⁵⁶Co in the f7/2–p3/2 shell model with a surface delta force, spin 0

⁵⁶Co is modelled as seven protons and nine neutrons outside an inert ⁴⁰Ca core, in the finite basis of the orbits 0f7/2 and 1p3/2 at ε = 0 and 2.1 MeV. They interact only through the surface delta force −4πA δ(Ω₁₂), with all radial integrals set to 1 and A = 0.25 MeV for pairs of isospin 0 and 0.4 MeV for isospin 1. Bound E, the lowest of the 295 levels with spin I = 0.

Bounds are rounded outwards (lower ones down, upper ones up). Gaps come from the printed numbers, and each set of other percentages is rounded to sum to 100%, counting any unlisted rest.

Diagonal elements of the interaction V, in MeV:
f7/2–f7/2, J = 0…7: −1.60, −0.52, −0.38, −0.25, −0.19, −0.23, −0.09, −0.41
f7/2–p3/2, J = 2…5: −0.34, −0.38, −0.03, −0.67 (T = 0) and −0.82, 0, −0.25, 0 (T = 1)
p3/2–p3/2, J = 0…3: −0.80, −0.30, −0.16, −0.30
Between J = 0 pairs in f7/2, p3/2, V ≈ [−1.60, −1.13; −1.13, −0.80].

Average over all determinants of protons (f7/2)⁷, neutrons (f7/2)⁸ (p3/2)¹. Pair counts times means of the unrounded V, isospin 0 then 1, are 31.5·(−0.3333) + 73.5·(−0.2286) for f7/2–f7/2 and 3.5·(−0.3750) + 11.5·(−0.2000) for f7/2–p3/2. With Σε = 2.1, this centroid, taken without regard to spin, is −28.81.

H is the sum over 120 pairs of V + (ε₁ + ε₂)/15, whose lowest eigenvalues, with their (J, T), are at least −2.314 (0, 1), −1.252 (2, 1), −0.799 (5, 0) and −0.780 (3, 0). So E ≥ 120·(−2.314) ≥ −277.68. By Yang's bound one pair state holds at most 16·10/(2·24) = 10/3 pairs, so filling the multiplets gives E ≥ 10·(−2.314) + 50·(−1.252) + (110/3)·(−0.799) + (70/3)·(−0.780) ≥ −133.24.

Minimizing ⟨H⟩ over two-body density matrices that obey necessary conditions gives a lower bound. Coupled to good angular momentum, the matrix has 30 entries, with ⟨I²⟩ = 0 and ⟨T²⟩ ≥ 2. D, Q and G require ⟨O†O⟩ ≥ 0 for O = aa, a†a† and a†a, and T1 and T2 require ⟨O†O + OO†⟩ ≥ 0 for a†a†a† and a†a†a, in blocks labelled by the rank and isospin of O. Where a row's optimum clearly violates a block not yet imposed, one is named. The last row gives up isospin averaging, to fix exactly Z = 7 valence protons.
conditions | blocks, largest size | E ≥ | gap | violated eigenvalue | time
D | 12, 3 | −160.11 | 9082% | G(1, 0): −9.8 | 20 ms
DQ | 24, 3 | −58.84 | 2000% | G(1, 0): −2.8 | 30 ms
DG | 28, 4 | −35.48 | 366% | Q(3, 0): −0.15 | 50 ms
DQG | 40, 4 | −34.81 | 320% | T2(1/2, 1/2): −0.15 | 60 ms
+T1 | 58, 12 | −34.69 | 311% | T2(1/2, 1/2): −0.15 | 0.2 s
+T2 | 79, 34 | −32.90 | 186% | – | 0.4 s
+sharp Z | 86, 68 | −32.53 | 160% | – | 3 s
From above, diagonalization (14,398 states, 4 s) gives −30.24. So −32.53 ≤ E ≤ −30.24 MeV, with the lower bound from the +sharp Z row, whose own certificate isn't printed. Gaps to that upper bound are shares of 1.43 MeV, the trial state's gain below the centroid.

In the trial state, the DQG certificate's squares make up its gap of 4.57 MeV (G 88%, Q 12%). Of its 16 G blocks, these matter most. Listed, from unrounded values, are the lowest eigenvalue at the DQ optimum, the MeV lost if the block is dropped, its squares' value in the trial state, and the main transitions in its leading square (where that is well determined).
block | eigenvalue | loss | value | transitions
(3, 0) | −2.78 | 2.0 | 0.78 | 49% p3/2→f7/2, 25% p3/2→p3/2, 21% f7/2→f7/2
(2, 0) | −1.23 | 0.74 | 0.39 | 65% p3/2→f7/2, 21% f7/2→p3/2, 8% p3/2→p3/2
(5, 0) | −1.23 | 0.67 | 0.89 | 61% p3/2→f7/2, 25% f7/2→f7/2, 14% f7/2→p3/2
(2, 1) | −0.18 | 0.58 | 0.90 | 57% p3/2→f7/2, 25% f7/2→f7/2, 17% p3/2→p3/2
(3, 1) | −0.62 | 0.22 | 0.63 | 46% f7/2→f7/2, 30% p3/2→f7/2, 20% p3/2→p3/2
(1, 0) | −2.78 | 0.12 | 0.09 | –
(1, 1) | −0.84 | 0.033 | 0.21 | 70% f7/2→f7/2, 30% p3/2→p3/2
(4, 0) | −1.23 | 0.013 | 0.10 | 89% p3/2→f7/2, 10% f7/2→p3/2

The orbits' occupations (uncertified), and the number of pairs in the fullest J = 0 isotriplet:
optimum | f7/2 | p3/2 | pairs
DQ | 11.70 | 4.30 | 19.88
DQG | 12.93 | 3.07 | 4.13
+T1 | 12.86 | 3.14 | 4.17
+T2 | 13.99 | 2.01 | 3.18
diagonalization | 13.42 | 2.58 | 2.97

The lowest level of each of these spins, with the same H, has these two lower bounds and upper bound:
I | DQG | +T2, proton number fixed exactly | E ≤
0 | −34.81 | −32.53 | −30.24
1 | −34.76 | −32.48 | −29.55
2 | −34.66 | −32.37 | −30.27
3 | −34.52 | −32.20 | −30.54
4 | −34.33 | −31.97 | −30.65
5 | −34.08 | −31.68 | −30.25
6 | −33.78 | −31.29 | −29.02
These figures can't order I = 0, 1, 2, 3, 5 or 6 against I = 4.